# Onsager's bound, improved by the squares of the random-phase approximation: 6 electrons in 6 orbitals of formaldonitrone with its C–N bond stretched to 1.70 Å

Formaldonitrone (CH₃NO, SMILES C=[NH+][O-]), with its C–N bond stretched from 1.29 to 1.70 Å. It lies in the xy plane. We keep 6 electrons in 6 localized RHF/cc-pVDZ orbitals, and freeze the other 18. Filled in the mean field: 1 = σ(C–N), 2 = p(O), 3 = πz(C–N). Empty: 4 = σ*(C–N), 5 = outer p(O), 6 = outer hybrid(C). Outer orbitals lie beyond the valence shells. The exchange integrals (pq|pq) listed below are rounded up, to keep the repulsion positive.

H = Σ h_pq E_pq + ½ Σ (pq|rs) (E_pq E_rs − δ_qr E_ps), where E_pq = a†_p↑ a_q↑ + a†_p↓ a_q↓. It is defined by these rounded integrals, in millihartree, with h_pq = h_qp and (pq|rs) = (qp|rs) = (rs|pq). Any others are zero.
h11 = −3051, h22 = −2406, h33 = −2188, h44 = −2149, h55 = −1039, h66 = −1081, h12 = −77, h14 = 211, h15 = 95, h24 = 29, h25 = 233, h36 = 299, h45 = −24
(11|11) = 717, (11|22) = 310, (11|33) = 462, (11|44) = 594, (11|55) = 320, (11|66) = 375, (22|22) = 761, (22|33) = 259, (22|44) = 284, (22|55) = 617, (22|66) = 196, (33|33) = 425, (33|44) = 461, (33|55) = 258, (33|66) = 395, (44|44) = 610, (44|55) = 285, (44|66) = 442, (55|55) = 543, (55|66) = 199, (66|66) = 442
(12|12) = 5, (13|13) = 46, (14|14) = 152, (15|15) = 15, (16|16) = 13, (23|23) = 2, (24|24) = 17, (25|25) = 139, (26|26) = 1, (34|34) = 24, (35|35) = 3, (36|36) = 66, (45|45) = 14, (46|46) = 27, (56|56) = 1
(11|12) = −5, (11|14) = −103, (11|15) = −60, (11|24) = −32, (11|25) = −10, (11|36) = −95, (11|45) = 37, (22|12) = 19, (22|14) = −52, (22|15) = 2, (22|24) = 69, (22|25) = −193, (22|36) = −25, (22|45) = −40, (33|12) = −7, (33|14) = 2, (33|15) = −19, (33|24) = −26, (33|25) = −9, (33|36) = −77, (33|45) = 10, (44|12) = −14, (44|14) = 8, (44|15) = −43, (44|24) = −40, (44|25) = −13, (44|36) = −119, (44|45) = 17, (55|12) = 15, (55|14) = −55, (55|15) = −2, (55|24) = 49, (55|25) = −134, (55|36) = −24, (55|45) = −25, (66|12) = −16, (66|14) = 76, (66|15) = −13, (66|24) = −32, (66|25) = −1, (66|36) = −83, (66|45) = 1
(12|14) = −17, (12|15) = 2, (12|24) = 4, (12|25) = −3, (12|36) = 6, (13|16) = −17, (13|23) = −2, (13|26) = 3, (13|34) = 4, (13|35) = 3, (13|46) = −12, (13|56) = 4, (14|15) = 21, (14|24) = −12, (14|25) = 8, (14|36) = −23, (14|45) = −25, (15|24) = 4, (15|25) = 1, (15|36) = 10, (15|45) = −9, (16|23) = 2, (16|26) = −3, (16|34) = −8, (16|46) = 15, (16|56) = −1, (23|26) = −1, (23|34) = −3, (23|46) = 3, (24|25) = −30, (24|36) = 12, (24|45) = −7, (25|36) = 2, (25|45) = 24, (26|34) = 3, (26|46) = −4, (34|35) = 1, (34|46) = −20, (34|56) = 1, (35|46) = −1, (46|56) = −1

Proved bounds are rounded outwards, the gaps between them come from the printed numbers, and a number after “at most” is rounded up. Means, estimates and other approximate numbers below are rounded one at a time, so a list of them can miss its exact total in the last digit, and one that shows as zero may just be small. The bounds and gains that are used to compare choices come from unrounded coefficients, so a proof with rounded ones can differ from them. Choices that are combined are tuned again together, so their gains do not simply add.

The aim is to bound the lowest energy E of 6 electrons from below, by writing H as nonnegative operators plus a one-electron operator. Write E12 for E_pq with p = 1 and q = 2, n1 = E11, T12 = E12 + E21 and |A|² = A†A.

## The repulsion as a sum of squares

Measure the densities from their mean-field values: δn1 = n1 − 2, δn2 = n2 − 2, δn3 = n3 − 2, δn4 = n4, δn5 = n5 and δn6 = n6. Let X_pq be δn_p for p = q and T_pq for p < q, and W = ½ Σ (pq|rs) X_pq X_rs, summed over p ≤ q and r ≤ s. Then H − W = Σ h_pq E_pq + J − S. Here J is the mean field's Hartree potential less its Hartree energy, and S = ½ Σ (pr|rq) E_pq is the self-interaction:
J = −7930 + 2978 n1 + 2660 n2 + 2292 n3 + 2678 n4 + 2390 n5 + 1932 n6 + 14 T12 − 306 T14 − 154 T15 + 22 T24 − 424 T25 − 394 T36 + 14 T45
S = 474 n1 + 462.5 n2 + 283 n3 + 422 n4 + 357.5 n5 + 275 n6 − T12 − 40.5 T14 − 44 T15 + 14.5 T24 − 166 T25 − 99 T36 − 8.5 T45

Completing the square in each X in turn (a Cholesky factorization) writes W as a sum of squares of Hermitian operators, whose weights are all positive: δn1 359, δn2 313, δn3 61, δn4 35, δn5 17, δn6 20, T12 1.4, T13 23, T14 17, T15 1.5, T16 3.4, T23 0.84, T24 0.81, T25 31, T26 0.057, T34 7.2, T35 1.2, T36 17, T45 1.0, T46 1.1, T56 0.14. Dropping W, as Onsager did, leaves
H ≥ −7930 − 547 n1 − 208.5 n2 − 179 n3 + 107 n4 + 993.5 n5 + 576 n6 − 62 T12 − 54.5 T14 − 15 T15 + 36.5 T24 − 25 T25 + 4 T36 − 1.5 T45
A one-electron operator is least when the lowest eigenvectors of its matrix are filled with two electrons each. Its eigenvalues, rounded down, are −561.7, −204.5, −179.1, 116.8, 576 and 994.1, so E ≥ −7930 − 2·561.7 − 2·204.5 − 2·179.1 = −9820.6. Here and below, weights and slacks are shown rounded, but the weights' signs and the bounds on the eigenvalues were checked in exact arithmetic.

## A trial state

H is small enough to diagonalize numerically, so we use the ground state and its energy to choose a short trial state, allowing up to seven configurations and 26 determinants in all. For an upper bound, mix these configurations, where |202↑↓0⟩ means a†_1↑ a†_1↓ a†_3↑ a†_3↓ a†_4↑ a†_5↓ acting on the vacuum, and so on:
φ1 = |222000⟩
φ2 = |022200⟩
φ3 = |202020⟩
φ4 = |220002⟩
φ5 = |202↑↓0⟩ − |202↓↑0⟩
φ6 = |↑2↑↓0↓⟩ + |↑2↓↑0↓⟩ − 2|↑2↓↓0↑⟩ − 2|↓2↑↑0↓⟩ + |↓2↑↓0↑⟩ + |↓2↓↑0↑⟩
φ7 = |↑↓2200⟩ − |↓↑2200⟩
The determinant |222000⟩ has the energy −2·3051 − 2·2406 − 2·2188 + 717 + 761 + 425 + 4·310 + 4·462 + 4·259 − 2·5 − 2·46 − 2·2 = −9369. By the Slater–Condon rules, the lower triangle of ⟨φi|H + 9369|φj⟩ is
φ1: 0
φ2: 152, 1609
φ3: 139, 0, 2530
φ4: 66, 0, 0, 1699
φ5: −60, 0, 46, 0, 3944
φ6: 138, 66, 0, 66, 0, 21114
φ7: 24, −172, 0, 0, −16, 54, 2730
Take ψ = 200 φ1 − 19 φ2 − 11 φ3 − 8 φ4 + 3 φ5 − φ6 − 3 φ7. Then ⟨ψ|H + 9369|ψ⟩ = −1075573 and ⟨ψ|ψ⟩ = 40594, so E ≤ −9369 − 1075573/40594 ≤ −9395.4.

## Where the slack is

Dropping W treats every X as if it could stay at zero. But in |222000⟩ a transition density T_ia, from an orbital i to an emptier orbital a, has ⟨T_ia²⟩ = n_i − n_a, so the loss should be near ½ Σ (n_i − n_a)(ia|ia) = 152 + 15 + 13 + 17 + 139 + 1 + 24 + 3 + 66 = 430. The bounds are in fact about 425.2 apart, of which ⟨W⟩ in ψ is 381.1, and 44.0 is the one-electron operator's mean in ψ above its minimum. Rounding accounts for the remaining 0.1.

## Squares that nearly vanish on the ground state

The de-excitation E_ia gives zero on the mean-field state, so a square built around it wastes little. With a little T_ia added, w E_ia + c T_ia = (w + c) E_ia + c E_ai has the form of an annihilation operator of the random-phase approximation. For any C = Σ c_pq X_pq and w > 0,
|w E_ia + C|²/w = w E_ai E_ia + ½ (T_ia C + C T_ia) + C²/w + ½ [E_ai − E_ia, C].
The two middle terms come out of W. The commutator is a one-electron operator, by [E_pq, E_rs] = δ_qr E_ps − δ_ps E_rq. The first term has to be paid for by the gap between the two orbitals' levels, which are the coefficients of n_i and n_a in the bound on H above. The operator E_ai E_ia is at most 2, and vanishes if a is empty or i is full, so for any split w = u + v with u, v ≥ 0,
2u (2 − n_i) + 2v n_a − w E_ai E_ia ≥ 0.
Subtracting this from H raises level i by 2u and lowers level a by 2v. For an estimate take C = c T_ia alone. It uses up the term ½ K T_ia² of W, where K = (ia|ia), when c + c²/w = K/2, and its commutator c (n_a − n_i) then gains c for each electron that i has more than a. The levels meet when 2w + 2c reaches their gap Δ, which gives c = KΔ/(2K + 2Δ).

| excitation i → a | K | Δ | c | w | estimated gain |
| --- | --- | --- | --- | --- | --- |
| 1 → 4 | 152 | 654 | 61.7 | 265 | 123 |
| 1 → 5 | 15 | 1540.5 | 7.4 | 763 | 15 |
| 1 → 6 | 13 | 1123 | 6.4 | 555 | 13 |
| 2 → 4 | 17 | 315.5 | 8 | 150 | 16 |
| 2 → 5 | 139 | 1202 | 62.3 | 539 | 125 |
| 2 → 6 | 1 | 784.5 | 0.5 | 392 | 1 |
| 3 → 4 | 24 | 286 | 11 | 132 | 22 |
| 3 → 5 | 3 | 1172.5 | 1.5 | 585 | 3 |
| 3 → 6 | 66 | 755 | 30.3 | 347 | 61 |

Excitations that share an orbital have to share its distance from the Fermi level, so begin with the best set that share none, leaving out any that gains under a tenth as much as the largest. That is 1 → 4, 2 → 5 and 3 → 6, for an estimated gain of 309. Once T_ia² is used up, W can stay positive only if its other terms with T_ia go too. So each further X_pq enters C with about (ia|pq)/(1 + 2c/w), less whatever any other squares already take of that coupling. Since all the levels have to fit around one Fermi level, we take w and its split into u and v from a numerical optimization of every coefficient, and then tune them to suit this rule for C.

For 1 → 4 take u = 170 and v = 0:
680 − 340 n1 − 170 E41E14 ≥ 0
|170 E14 + C14|²/170 ≥ 0, with C14 = 56.4 T14 − 65 δn1 − 30 δn2 − δn3 + δn4 − 33 δn5 + 43 δn6 − 10 T12 + 13 T15 − 7 T24 + 1.7 T25 − 5.8 T36 − 15 T45
½ [E41 − E14, C14] = −56.4 n1 + 56.4 n4 + 3.5 T12 − 33 T14 + 7.5 T15 − 5 T24 + 6.5 T45

For 2 → 5 take u = 0 and v = 410:
820 n5 − 410 E52E25 ≥ 0
|410 E25 + C25|²/410 ≥ 0, with C25 = 60.4 T25 − 6 δn1 − 148 δn2 − 7 δn3 − 10 δn4 − 103 δn5 − δn6 − 2 T12 + 4.1 T14 + T15 − 23 T24 + 0.9 T36 + 19 T45
½ [E52 − E25, C25] = −60.4 n2 + 60.4 n5 − 0.5 T12 − T15 − 9.5 T24 − 22.5 T25 − 11.5 T45

For 3 → 6 take u = 66 and v = 260:
264 − 132 n3 + 520 n6 − 326 E63E36 ≥ 0
|326 E36 + C36|²/326 ≥ 0, with C36 = 29.9 T36 − 84 δn1 − 22 δn2 − 65 δn3 − 100 δn4 − 22 δn5 − 68 δn6 + 4 T12 − 11.2 T14 + 9 T15 + 10 T24 + 0.8 T25 − T45
½ [E63 − E36, C36] = −29.9 n3 + 29.9 n6 + 1.5 T36

Subtract all these nonnegative operators from H. An exact Cholesky factorization confirms that what remains of W is still a sum of squares. Its terms in the T_ia² are roughly
0.46 T14² + 6.3 T15² + 6.5 T16² + 6.6 T24² + 0.18 T25² + 0.50 T26² + 12 T34² + 1.5 T35² + 0.16 T36²
Dropping it leaves
H ≥ −8874 − 150.6 n1 − 148.1 n2 − 17.1 n3 + 50.6 n4 + 113.1 n5 + 26.1 n6 − 65 T12 − 21.5 T14 − 21.5 T15 + 51 T24 − 2.5 T25 + 2.5 T36 + 3.5 T45
Its eigenvalues, rounded down, are −217, −102.1, −17.3, 26.2, 68.4 and 115.5, so E ≥ −8874 − 2·217 − 2·102.1 − 2·17.3 = −9546.8.

The lower bound is at most 151.4 below the upper bound. Evaluating each nonnegative part in ψ shows where that slack lies.

| part | slack |
| --- | --- |
| the bound on E41E14 | 3.1 |
| the square for 1 → 4 | 17.4 |
| the bound on E52E25 | 2.6 |
| the square for 2 → 5 | 7.2 |
| the bound on E63E36 | 1.1 |
| the square for 3 → 6 | 2.8 |
| what remains of W | 70.6 |
| the one-electron part | 46.5 |
| rounding of the total and of the rows above | 0.1 |

## What to add next

- A square for another excitation takes its exchange integral out of W, but competes for the same gaps.
- The bound on E_ai E_ia is loose when both electrons have moved from i to a. Squares of pair operators can put that slack to use. A plain square leaves a loss of K − 2c = K²/(K + Δ), which is roughly twice the pair's true correlation energy, so they should win back about half of that.
- Any sum q of the δn is an integer, so q(q + 1) ≥ 0 and q(q − 1) ≥ 0. Subtracting a multiple of the first spends some of W to lower those orbitals' levels, and of the second to raise them, which can leave more room for u and v.
- A leftover term in T_ia lets the one-electron part mix i and a without paying any repulsion. Centring the squares on another density adds that density's potential, which can cancel the term.

With every coefficient optimized numerically, the inequalities used so far would give about −9543.0. The table has a selection of candidates. Of the other excitations, we try only the five with the largest estimated gains. The last column is how much each candidate would add to that, optimized in the same way (computed, not proved).

| candidate | evidence | gain |
| --- | --- | --- |
| a square for 1 → 5 | what remains of W's T15² term is 12 in ψ, and level 5 is now 264 above level 1 | 13.6 |
| a square for 1 → 6 | what remains of W's T16² term is 13 in ψ, and level 6 is now 177 above level 1 | 12.1 |
| a square for 2 → 4 | what remains of W's T24² term is 13 in ψ, and level 4 is now 199 above level 2 | 40.4 |
| a square for 3 → 4 | what remains of W's T34² term is 24 in ψ, and level 4 is now 68 above level 3 | 16.3 |
| a square for 3 → 5 | what remains of W's T35² term is 3 in ψ, and level 5 is now 130 above level 3 | 2.3 |
| pair squares for 1 → 4 | ½ K²/(K + Δ) ≈ 14.3 | 14.3 |
| pair squares for 2 → 5 | ½ K²/(K + Δ) ≈ 7.2 | 6.4 |
| pair squares for 3 → 6 | ½ K²/(K + Δ) ≈ 2.7 | 2.4 |
| a downward shift of levels 3 and 6 | now at −17 and 26 | 0.0 |
| an upward shift of levels 3 and 6 | now at −17 and 26 | 0.0 |
| new centres | T24 has the coefficient 51, and level 4 is now 199 above level 2 | 23.8 |

Go through the best candidates in order of gain, keeping each that still adds enough to those already kept, up to three now and two more in a second and last round. What counts as enough is set afresh in each round, from its best gain and the distance to the upper bound. Take a square for 2 → 4, new centres and a square for 3 → 4, for a bound of about −9471.7.

After that the others would add: a square for 1 → 5, 14.9; a square for 1 → 6, 9.6; a square for 3 → 5, 2.2; pair squares for 1 → 4, 11.2; pair squares for 2 → 5, 7.4; pair squares for 3 → 6, 2.8; a downward shift of levels 3 and 6, 0.0; an upward shift of levels 3 and 6, 0.0.

Take a square for 1 → 5 and pair squares for 1 → 4 as well, for a bound of about −9445.2.

## The improved proof

Start again from Onsager's form of H, with new weights and with operators D in place of the C. The weights are found as before, and the D follow the same rule as the C. With that rule and the rounding, the proof can fall short of the optimized bound.

With the pair operator P_p = a_p↓ a_p↑, the bound on E_ai E_ia still holds after subtracting 2u |P_i†|² + 2v |P_a|². Put in their place 2u |P_i† + t P_a†|² + 2v |P_a + t P_i|², which nearly vanish if −t is near the amplitude for moving the pair from i to a. Since 2 (P_a†P_i + P_i†P_a) = T_ia² − 2 E_ai E_ia + n_a − n_i, 2|P_i|² ≤ n_i and 2|P_a†|² ≤ 2 − n_a, that gives
2u (2 − n_i) + 2v n_a + ½ s (T_ia² + n_a − n_i) + u t² (2 − n_a) + v t² n_i − w E_ai E_ia ≥ 0,
where s = 2 (u + v) t and w = u + v + s. We round u t² and v t² up.

For 1 → 4 take u = 226, v = 0 and s = 56, so that t ≈ 0.12:
911 − 480 n1 + 24.5 n4 + 28 T14² − 282 E41E14 ≥ 0
|282 E14 + D14|²/282 ≥ 0, with D14 = 41.3 T14 − 82 δn1 − 38 δn2 − δn3 + 3 δn4 − 41 δn5 + 56 δn6 − 13 T12 + 14.5 T15 − 7.4 T24 + 2.5 T25 − 9.4 T36 − 19 T45
½ [E41 − E14, D14] = −41.3 n1 + 41.3 n4 + 3.7 T12 − 42.5 T14 + 9.5 T15 − 6.5 T24 + 7.25 T45

For 2 → 5 take u = 0 and v = 398:
796 n5 − 398 E52E25 ≥ 0
|398 E25 + D25|²/398 ≥ 0, with D25 = 60.1 T25 − 8 δn1 − 144 δn2 − 8 δn3 − 12 δn4 − 100 δn5 − 3 δn6 − 2 T12 + 3.6 T14 + 0.6 T15 − 20.3 T24 + 1.1 T36 + 18 T45
½ [E52 − E25, D25] = −60.1 n2 + 60.1 n5 − 0.3 T12 − T15 − 9 T24 − 22 T25 − 10.15 T45

For 3 → 6 take u = 0 and v = 265:
530 n6 − 265 E63E36 ≥ 0
|265 E36 + D36|²/265 ≥ 0, with D36 = 29.3 T36 − 79 δn1 − 24 δn2 − 62 δn3 − 95 δn4 − 23 δn5 − 63 δn6 + 4 T12 − 8.9 T14 + 7.6 T15 + 7.8 T24 + 0.7 T25 − T45
½ [E63 − E36, D36] = −29.3 n3 + 29.3 n6 + 0.5 T36

For 2 → 4 take u = 55 and v = 0:
220 − 110 n2 − 55 E42E24 ≥ 0
|55 E24 + D24|²/55 ≥ 0, with D24 = 6.2 T24 − 24 δn1 + 44 δn2 − 18 δn3 − 27 δn4 + 31 δn5 − 20 δn6 + 2 T12 − 1.4 T14 + 2 T15 − 2.8 T25 + 1.6 T36 − 5 T45
½ [E42 − E24, D24] = −6.2 n2 + 6.2 n4 + 0.7 T12 + T14 + 35.5 T24 + 2.5 T25 − 1.4 T45

For 3 → 4 take u = 79 and v = 0:
316 − 158 n3 − 79 E43E34 ≥ 0
|79 E34 + D34|²/79 ≥ 0, with D34 = 10.2 T34 + 3 T13 − 6 T16 − 2 T23 + 2 T26 + T35 − 16 T46 + T56
½ [E43 − E34, D34] = −10.2 n3 + 10.2 n4 + 1.5 T14 − T24 + 8 T36 + 0.5 T45

For 1 → 5 take u = 0 and v = 44:
88 n5 − 44 E51E15 ≥ 0
|44 E15 + D15|²/44 ≥ 0, with D15 = 5.5 T15 − 36 δn1 + 4 δn2 − 11 δn3 − 28 δn4 + δn5 − 11 δn6 + 2 T12 + 2.3 T14 + 1.6 T24 + 0.1 T25 + 1.3 T36 − 5 T45
½ [E51 − E15, D15] = −5.5 n1 + 5.5 n5 − 0.05 T12 + 2.5 T14 − 18.5 T15 + T25 + 1.15 T45

To recentre, replace each X by X − x in the D and in what remains of W, and each E_ia in its square by E_ia − x_ia/2. These squares stay nonnegative, and the commutators don't change. The x are tuned numerically along with the weights, and x_ia tends to have the opposite sign to the leftover coefficient of T_ia:
−0.04 for δn1, −0.02 for δn2, −0.02 for δn3, 0.04 for δn4, 0.02 for δn5, 0.02 for δn6, 0.04 for T12, 0.06 for T14, 0.1 for T15, −0.22 for T24, 0.04 for T36, −0.06 for T45
The old squares minus the new ones is linear in the X, and joins the one-electron part. It is Σ (pq|rs) x_pq (X_rs − ½ x_rs) + ½ Σ (w − 2s) x_ia (T_ia − ½ x_ia). That comes to
76.5233 − 17.82 n1 − 21.12 n2 − 0.68 n3 − 1.08 n4 − 17.2 n5 + 9.96 n6 − 1.88 T12 + 24.72 T14 + 5.82 T15 − 9.89 T24 + 6.92 T25 + 4.1 T36 − 2.38 T45

Subtract all these nonnegative operators from H. An exact Cholesky factorization confirms that what remains of W is still a sum of squares. Its terms in the T_ia² are roughly
0.16 T14² + 0.28 T15² + 6.0 T16² + 0.084 T24² + 0.16 T25² + 0.45 T26² + 0.48 T34² + 1.5 T35² + 0.059 T36²
Dropping it leaves
H ≥ −9300.4767 − 38.02 n1 − 53.32 n2 + 17.82 n3 + 23.72 n4 + 26.7 n5 + 26.66 n6 − 67.93 T12 + 7.72 T14 + 0.82 T15 + 7.61 T24 + 0.42 T25 − 0.4 T36 − 1.23 T45
Its eigenvalues, rounded down, are −114.9, 17.8, 22.3, 24.3, 26.6 and 27.2, so E ≥ −9300.4767 − 2·114.9 + 2·17.8 + 2·22.3 = −9450.0767.

The lower bound is at most 54.7 below the upper bound. Evaluating each nonnegative part in ψ shows where that slack lies.

| part | slack |
| --- | --- |
| the bound on E41E14 | 0.6 |
| the square for 1 → 4 | 4.5 |
| the bound on E52E25 | 2.5 |
| the square for 2 → 5 | 7.2 |
| the bound on E63E36 | 0.9 |
| the square for 3 → 6 | 3.4 |
| the bound on E42E24 | 0.8 |
| the square for 2 → 4 | 2.7 |
| the bound on E43E34 | 0.5 |
| the square for 3 → 4 | 3.7 |
| the bound on E51E15 | 0.6 |
| the square for 1 → 5 | 2.0 |
| what remains of W | 21.1 |
| the one-electron part | 3.9 |
| rounding of the total and of the rows above | 0.3 |

## Result

So, rounding outwards, −9450.1 ≤ E ≤ −9395.4 is proved for this Hamiltonian. The window is 54.7 millihartree wide, against the 26.4 by which the upper bound lies below the mean-field determinant. Diagonalizing in floating point gives E ≈ −9398.1, which isn't part of the proof.